IMS localization for one electron and a row of nuclei

(a) One electron has H = −∇² − Σ2Zᵢ/rᵢ in Rydberg units, with fixed charges Z = (1, 1, 2) on a line at x = (0, 4, 8). Enclose its lowest energy E₀, without the nuclei's repulsion.
(b) As in (a), with x = (0, 6, 12).
(c) As in (a), with x = (0, 16, 32).

Bounds are rounded outwards (lower ones down, upper ones up), and each ramp's cost is rounded up. Percentage gaps come from the rounded numbers as printed.

(a) Sharing the kinetic energy in proportion to the charges gives the united atom's energy. The united atom gives E₀ ≥ −(1 + 1 + 2)² = −16. To use the distances, write H = ΣJHJ − Σ|∇J|² for cut-offs J on overlapping slabs, with ΣJ² = 1. A cosine ramp of width w costs π²/(4w²) < 5/(2w²), and a slab pays for its narrower ramp. With the kinetic energy a slab's own nucleus gives at least −Z², and each other one at least −2Z over its distance from the slab.

With the ramps on [3/2, 7/2] and [5, 7], the slabs give
  around x = 0: −1 − 4 − 8/9 − 5/8 = −469/72 > −6.52
  around x = 4: −1 − 4/3 − 4 − 5/8 = −167/24 > −6.96
  around x = 8: −4 − 2/5 − 2 − 5/8 = −281/40 > −7.03
and E₀ is at least the least of these.

The 1s state of charge Z has ⟨1/r⟩ = 1/R − (1/R + Z)e^(−2ZR) about a point at distance R. The 1s state at x = 8 gives E₀ ≤ −4 − 1/4 + 17e^(−32)/4 − 1/2 + 9e^(−16)/2 < −4.74.

So −7.03 ≤ E₀ ≤ −4.74, a gap of 48% of the upper bound's size.

(b) The united atom gives E₀ ≥ −(1 + 1 + 2)² = −16.

With the ramps on [3, 5] and [8, 21/2], the slabs give
  around x = 0: −1 − 2 − 4/7 − 5/8 = −235/56 > −4.20
  around x = 6: −1 − 2/3 − 8/3 − 5/8 = −119/24 > −4.96
  around x = 12: −4 − 1/4 − 1 − 2/5 = −113/20 = −5.65
and E₀ is at least the least of these.

The 1s state at x = 12 gives E₀ ≤ −4 − 1/6 + 25e^(−48)/6 − 1/3 + 13e^(−24)/3 < −4.49.

So −5.65 ≤ E₀ ≤ −4.49, a gap of 26% of the upper bound's size.

(c) The united atom gives E₀ ≥ −(1 + 1 + 2)² = −16.

With the ramps on [10, 15] and [25, 30], the slabs give
  around x = 0: −1 − 2 − 4/17 − 1/10 = −567/170 > −3.336
  around x = 16: −1 − 1/5 − 2 − 1/10 = −33/10 = −3.3
  around x = 32: −4 − 2/25 − 2/9 − 1/10 = −1981/450 > −4.403
and E₀ is at least the least of these.

The 1s state at x = 32 gives E₀ ≤ −4 − 1/16 + 65e^(−128)/16 − 1/8 + 33e^(−64)/8 < −4.187.

So −4.403 ≤ E₀ ≤ −4.187, a gap of 5.2% of the upper bound's size.